Proving Temple's hypothesis for ¹Σ⁺, ³Σ⁺ and ³Π in LiHeH₂⁵⁺ (line with spacings R, 3R/2 and R, R = 1.25 bohr)

Two electrons move in the continuum around fixed nuclei: He, Li, H(1) and H(2) lie on a line in that order, with spacings R, 3R/2 and R, where R = 1.25. In atomic units Ĥ = h₁ + h₂ + 1/r₁₂, with h = −∇²/2 − 2/r_He − 3/r_Li − 1/r_H(1) − 1/r_H(2). Energies omit the nuclear repulsion, 1/1.25 + 6/1.25 + 3/1.875 + 2/3.125 + 3/3.125 + 2/4.375 ≈ 9.257. The point group is C∞v, of whose rotations about the z axis only multiples of 45° are used to sort the states. In each of the sectors ¹Σ⁺ (totally symmetric), ³Σ⁺ and ³Π (transforming like x), the levels are E₀ ≤ E₁ ≤ …, with each multiplet counted once. How much repulsion must a bound on E₁ keep for Temple's inequality to bound E₀?

Bounds are rounded outwards (lower ones and ρ down, upper ones up). Gaps and widths come from the printed numbers, and the gaps are rounded up.

For a normalized ψ of K symmetrized correlated Gaussians, λ = ⟨Ĥ⟩ is an upper bound and r = (Ĥ − λ)ψ is the residual. If λ < ρ ≤ E₁, then (Ĥ − E₀)(Ĥ − ρ) ≥ 0, which gives Temple's E₀ ≥ λ − ‖r‖²/(ρ − λ). Even with half its kinetic energy, h is certified to stay above −13.1. So with T the electrons' kinetic energy and any s > 0, Ĥ + c ≥ (T + s)/2 for c = 26.2 + s/2. Dividing the product by Ĥ + c discounts the residual's short wavelengths, and gives the weighted bound E₀ ≥ λ − μ(ρ + c)/(ρ − λ) for a certified μ ≥ 2⟨r|(T + s)⁻¹|r⟩. Both norms are rounded up far enough to cover the rounding of λ.

The states of h below −1.49 are counted by the eigenvalues above 1 of its Birman–Schwinger kernel. Expanding that in 1540 Sturmians, with a bound on the rest, shows that eigenvalue number 19 is at most 0.957, so there are only 18: 8×σ + 4×π + δ. Gaussian orbitals |i⟩ approximate those, and 3×π + 6×σ + δ more, marked °, allow for correlation. Bounds on their residuals prove h ≥ Σ eᵢ|i⟩⟨i| − 1.49(1 − P), where P projects on all 32. These are the main ones used below, with their radius about the centre of charge, their mean inverse distance from each kind of centre (which shows where they sit) and their e:

orbital | √⟨r²⟩ | ⟨1/r_He⟩ | ⟨1/r_Li⟩ | ⟨1/r_H(1)⟩ | ⟨1/r_H(2)⟩ | e
1σ | 0.740 | 0.89 | 2.93 | 0.52 | 0.31 | −7.005
2σ | 1.63 | 2.09 | 1.03 | 0.37 | 0.25 | −4.638
3σ | 1.71 | 0.41 | 0.71 | 1.24 | 0.67 | −3.389
1π | 1.51 | 0.70 | 0.92 | 0.45 | 0.29 | −3.129
4σ | 2.2 | 0.45 | 0.69 | 0.67 | 0.71 | −2.599
5σ | 2.2 | 0.67 | 0.66 | 0.54 | 0.55 | −2.301
2π | 2.1 | 0.54 | 0.55 | 0.53 | 0.37 | −2.198
6σ | 2.9 | 0.69 | 0.54 | 0.32 | 0.32 | −2.016
3π | 2.8 | 0.44 | 0.53 | 0.39 | 0.32 | −1.795
4π | 3.0 | 0.40 | 0.40 | 0.41 | 0.38 | −1.554
5π° | 2.0 | 0.56 | 0.78 | 0.58 | 0.35 | −1.131
9σ° | 2.0 | 1.06 | 1.07 | 0.59 | 0.33 | −1.102
11σ° | 2.3 | 1.48 | 1.14 | 0.42 | 0.26 | −0.723
7π° | 2.3 | 1.15 | 0.67 | 0.41 | 0.29 | −0.529

Without repulsion a configuration has its bare energy, the sum of its e. A state with an electron outside P is only known to lie above −7.005 − 1.49 = −8.495, a ceiling on every bound from these orbitals. Bazley's projection restores part of the repulsion: by Cauchy–Schwarz, 1/r₁₂ is at least the operator that is (Q r₁₂ Q)⁻¹ on a set Q of configurations and 0 elsewhere, so that replacement lowers every level. A bound is set either by an eigenvalue of the matrix inside Q or by something left outside. Q starts from the lowest two configurations. Each later step adds the lowest one outside if that holds the bound down, and otherwise the one that gains most at that step. The first few give a certificate: with their bare energies D on a diagonal and a rounded matrix M ≥ Q r₁₂ Q, completing squares in D + M⁻¹ − x leaves as many negative ones as there are eigenvalues below x. That is done with the exact M⁻¹ and shown rounded, without terms under 0.0005, and rounding M and x can leave it a little below the table's row for the same configurations. The conclusions use each table's last row, and not these short certificates. Each table also shows how far below λ the two bounds on E₀ fall with that ρ, rounded up.

¹Σ⁺ has 14·15/2 (σ⊗σ) + 7·8/2 (π⊗π) + 2·3/2 (δ⊗δ) = 136 configurations. With K = 256 (63 s), λ = −12.3528487, ‖r‖² = 0.345, s = 5, c = 28.7 and μ = 2.82×10⁻⁶.

added to Q | its bare energy | ρ set by | ρ | ρ − λ | Temple gap | weighted gap
nothing |  | 1σ 2σ | −11.643 | 0.7098487 | 0.487 | 0.0000678
(1σ)² | −7.005 − 7.005 = −14.010 | 1σ 2σ | −11.643 | 0.7098487 | 0.487 | 0.0000678
1σ 2σ | −7.005 − 4.638 = −11.643 | Q's matrix | −10.785 | 1.5678487 | 0.221 | 0.0000323
1σ 6σ | −7.005 − 2.016 = −9.021 | Q's matrix | −10.763 | 1.5898487 | 0.218 | 0.0000319
1σ 11σ° | −7.005 − 0.723 = −7.728 | Q's matrix | −10.735 | 1.6178487 | 0.214 | 0.0000314
(2σ)² | −4.638 − 4.638 = −9.276 | Q's matrix | −10.725 | 1.6278487 | 0.212 | 0.0000312
1σ 5σ | −7.005 − 2.301 = −9.306 | Q's matrix | −10.717 | 1.6358487 | 0.211 | 0.0000311
all 136 |  | Q's matrix | −10.654 | 1.6988487 | 0.204 | 0.0000300

Dropping the repulsion already gives ρ > λ. For the first three, with x = −10.765:

rows of M | rows of M⁻¹, to four decimals | diagonal of D + M⁻¹ − x
0.755  −0.168  −0.031 | 1.3698  0.1962  0.0388 | −1.8752
−0.168  1.230  −0.290 | 0.1962  0.8634  0.1001 | −0.0146
−0.031  −0.290  2.563 | 0.0388  0.1001  0.4020 | 2.1460

The quadratic form is about 2.146(v₃ + 0.018v₁ + 0.047v₂)² − 1.876(v₁ − 0.104v₂)² + 0.0009v₂². Outside Q nothing is below 1σ 3σ at −10.394, so E₁ ≥ −10.765, against the table's −10.763.

³Σ⁺ has 14·13/2 (σ⊗σ) + 7·6/2 (π⊗π) + 2·1/2 (δ⊗δ) = 113 configurations. With K = 256 (64 s), λ = −10.8545331, ‖r‖² = 0.312, s = 5, c = 28.7 and μ = 4.75×10⁻⁶.

added to Q | its bare energy | ρ set by | ρ | ρ − λ | Temple gap | weighted gap
nothing |  | 1σ 3σ | −10.394 | 0.4605331 | 0.678 | 0.0001889
1σ 2σ | −7.005 − 4.638 = −11.643 | 1σ 3σ | −10.394 | 0.4605331 | 0.678 | 0.0001889
1σ 3σ | −7.005 − 3.389 = −10.394 | Q's matrix | −9.891 | 0.9635331 | 0.324 | 0.0000928
1σ 5σ | −7.005 − 2.301 = −9.306 | Q's matrix | −9.882 | 0.9725331 | 0.321 | 0.0000920
1σ 4σ | −7.005 − 2.599 = −9.604 | Q's matrix | −9.876 | 0.9785331 | 0.319 | 0.0000914
2σ 3σ | −4.638 − 3.389 = −8.027 | Q's matrix | −9.871 | 0.9835331 | 0.318 | 0.0000910
1σ 9σ° | −7.005 − 1.102 = −8.107 | Q's matrix | −9.869 | 0.9855331 | 0.317 | 0.0000908
all 113 |  | Q's matrix | −9.850 | 1.0045331 | 0.311 | 0.0000892

Dropping the repulsion already gives ρ > λ. For the first three, with x = −9.883:

rows of M | rows of M⁻¹, to four decimals | diagonal of D + M⁻¹ − x
1.414  −0.017  0.086 | 0.7089  0.0009  −0.0283 | −1.0511
−0.017  1.986  −0.362 | 0.0009  0.5195  0.0878 | 0.0085
0.086  −0.362  2.141 | −0.0283  0.0878  0.4831 | 1.0601

The quadratic form is about 1.060(v₃ − 0.027v₁ + 0.083v₂)² − 1.052(v₁ − 0.003v₂)² + 0.0013v₂². Outside Q nothing is below 1σ 4σ at −9.604, so E₁ ≥ −9.883, against the table's −9.882.

³Π has 14·7 (σ⊗π) + 7·2 (π⊗δ) = 112 configurations. With K = 256 (100 s), λ = −9.372210, ‖r‖² = 0.326, s = 5, c = 28.7 and μ = 2.50×10⁻⁵. This ψ also reaches ³Φ, which Bazley's bound puts above −8.495.

added to Q | its bare energy | ρ set by | ρ | ρ − λ | Temple gap | weighted gap
nothing |  | 1σ 2π | −9.203 | 0.169210 | 1.93 | 0.002881
1σ 1π | −7.005 − 3.129 = −10.134 | 1σ 2π | −9.203 | 0.169210 | 1.93 | 0.002881
1σ 2π | −7.005 − 2.198 = −9.203 | 1σ 3π | −8.800 | 0.572210 | 0.570 | 0.000870
1σ 3π | −7.005 − 1.795 = −8.800 | Q's matrix | −8.737 | 0.635210 | 0.514 | 0.000786
1σ 5π° | −7.005 − 1.131 = −8.136 | Q's matrix | −8.720 | 0.652210 | 0.500 | 0.000766
1σ 4π | −7.005 − 1.554 = −8.559 | Q's matrix | −8.718 | 0.654210 | 0.499 | 0.000764
1σ 7π° | −7.005 − 0.529 = −7.534 | Q's matrix | −8.717 | 0.655210 | 0.498 | 0.000763
all 112 |  | Q's matrix | −8.708 | 0.664210 | 0.491 | 0.000753

Dropping the repulsion already gives ρ > λ. For the first three, with x = −8.738:

rows of M | rows of M⁻¹, to four decimals | diagonal of D + M⁻¹ − x
1.474  −0.042  −0.376 | 0.7036  0.0027  0.0983 | −0.6924
−0.042  2.145  0.241 | 0.0027  0.4710  −0.0419 | 0.0060
−0.376  0.241  2.684 | 0.0983  −0.0419  0.3901 | 0.3281

The quadratic form is about −0.692(v₁ − 0.004v₂ − 0.142v₃)² + 0.342(v₃ − 0.121v₂)² + 0.0009v₂². Outside Q nothing is below 1σ 4π at −8.559, so E₁ ≥ −8.738, against the table's −8.737.

Below, E₀ is enclosed by λ and the smallest gap. Separate Ritz calculations bound E₁ from above. The width of E₀'s enclosure is given relative to the ionization energy (the ion's ground energy, from a separate trial function, less this level's upper bound: −7.001 + 12.352 = 5.351 for ¹Σ⁺, −7.001 + 10.854 = 3.853 for ³Σ⁺, −7.001 + 9.372 = 2.371 for ³Π).

sector | leading configurations of E₀ → E₁ (uncertified) | E₀ | width | E₁ | E₁ − E₀
¹Σ⁺ | (1σ)² (95%) → 1σ 2σ (94%) | [−12.3528787, −12.3528487] | 0.00056% | [−10.654, −10.584] | [1.698, 1.769]
³Σ⁺ | 1σ 2σ (over 99%) → 1σ 3σ (96%) | [−10.8546223, −10.8545331] | 0.0023% | [−9.85, −9.839] | [1.004, 1.016]
³Π | 1σ 1π (97%) → 1σ 2π (96%) | [−9.372963, −9.372210] | 0.032% | [−8.708, −8.686] | [0.664, 0.687]

The second Ritz value of ψ's Gaussians, −9.836 in ³Σ⁺, is above E₁ and would be a false ρ. The lowest triplet is ³Σ⁺, as the same methods give ³Π ≥ −9.372963 and at least −8.495 in every other sector.